Lower bounds from smaller clusters, for charges (−2, −2, −1, +5) of masses (2, 2, 1.5, 1) in a plane

Four point charges move in a continuous plane, with H = Σ pᵢ²/2mᵢ + Σᵢ<ⱼ qᵢqⱼ/rᵢⱼ and ħ = 1. Particles 1 to 4 have charges −2, −2, −1, +5 and masses 2, 2, 1.5, 1. E is the bottom of the spectrum, at zero total momentum, with identical particles symmetric in space. Labels such as 14 name groups of particles. Bound E by splitting H.

Bounds are rounded outwards (lower ones down, upper ones up). Gaps, and percentages of them, come from the printed numbers.

If H is split into pieces, E is at least the sum of their ground energies. An attraction −g/r with kinetic energy νk²/2, where the momentum k is conjugate to the separation, has the ground energy −2g²/ν. An isolated pair has ν = 1/mᵢ + 1/mⱼ:
attracting pairs | g | ν | energy alone
14, 24 | 10 | 1.5 | −400/3
34 | 5 | 5/3 | −30

Drop the repulsions (12, 13, 23) and divide each particle's kinetic energy equally among its attractions. Rounded down, the pairs get ν₁₄ = ν₂₄ = 5/6; ν₃₄ = 1, so E ≥ −2[2 × 100/(5/6) + 25/1] = −530.00. Better, particle 4 gives 0.5 to 14 and 0.5 to 24. Then ν₁₄ = ν₂₄ = 1; ν₃₄ = 2/3, and E ≥ −2[2 × 100/1 + 25/(2/3)] = −475.00.

At zero total momentum p₁ can be eliminated, and any combination Σcₙpₙ with cⱼ − cᵢ = 1 (and c₁ = 0) is conjugate to the separation of i and j. A semidefinite program picks
k₁₄ = 0.623p₂ + 0.535p₃ + p₄, ν₁₄ = 1.288
k₂₄ = −0.623p₂ − 0.088p₃ + 0.377p₄, ν₂₄ = 1.288
k₃₄ = −0.843p₃ + 0.157p₄, ν₃₄ = 1.108
To three decimals, Σνk² is p₂² + 1.166p₃² + 1.498p₄² + p₂·p₃ + p₂·p₄ + 0.999p₃·p₄, and twice the kinetic energy is p₂² + 1.167p₃² + 1.5p₄² + p₂·p₃ + p₂·p₄ + p₃·p₄. Unrounded, the latter minus the former is positive semidefinite. So E ≥ −2[2 × 100/1.288 + 25/1.108] ≥ −355.69.

A triple can also keep part of a repulsion. Each takes a positive part of the kinetic form, which fixes its three ν (rounded here, with their shares of the isolated values; the rest of each is spent in triples that lack that pair). Its energy is at least inf (hφ)/φ for its Hamiltonian h and any φ > 0 (Barta). Here log φ is a polynomial of 255 terms in compactified distances, and Bernstein expansions verify the infimum. With optimized shares:
124: potential −8.3/r₁₄ − 8.3/r₂₄ + 4/r₁₂, with ν₁₄ = 1.232 (82%), ν₂₄ = 1.232 (82%), ν₁₂ = 0.709 (71%). Its pair 14 alone would have −111.8, and the triple is above −178.000.
134 (and likewise 234): potential −1.7/r₁₄ − 2.5/r₃₄ + 2/r₁₃, with ν₁₄ = 0.2525 (17%), ν₃₄ = 0.6378 (38%), ν₁₃ = 0.3367 (29%). Its pair 14 alone would have −22.89, and the triple is above −25.985.
So E ≥ −178.000 − 2 × 25.985 ≥ −229.97.

From above, 200 correlated Gaussians give E ≤ −224.62, in ball arithmetic. Relative to that energy:
pieces | E ≥ | gap | seconds
pairs, equal shares | −530.00 | 136% | –
pairs, tuned shares | −475.00 | 111% | –
pairs, mixed momenta | −355.69 | 58% | 0.03
triples | −229.97 | 2.4% | 83
Thus −229.97 ≤ E ≤ −224.62, from the row for triples. Triples close 96% of the gap that pairs leave.

The rest is uncertified. The triples' own trial energies add up to −228.09, so up to about 35% of their gap comes from bounding them, and the rest from the splitting. With the repulsions dropped, the best triples would give about −346. In the Gaussian state the repulsion is 61.2 (12) and 22.7 (13, 23), or 64% of the pairs' gap of 131.07. Each triple's mean in that state exceeds its bound. The last column is the loss, relative to |E|, of the best splitting without that triple and its copies.
triple | mean | excess, over all copies | loss without it
124 | −176.293 | 1.707 | 36%
134 (×2) | −24.164 | 3.642 | 18%

The relaxations' optimal ⟨1/r⟩, beside the Gaussian state's:
pairs | coupling | pairs' optimum | triples' optimum | Gaussians
12 | +4 | dropped | 15 | 15.3
13, 23 | +2 | dropped | 6.2 | 5.67
14, 24 | −10 | 31.1 | 25 | 25.0
34 | −5 | 18.1 | 8.6 | 6.47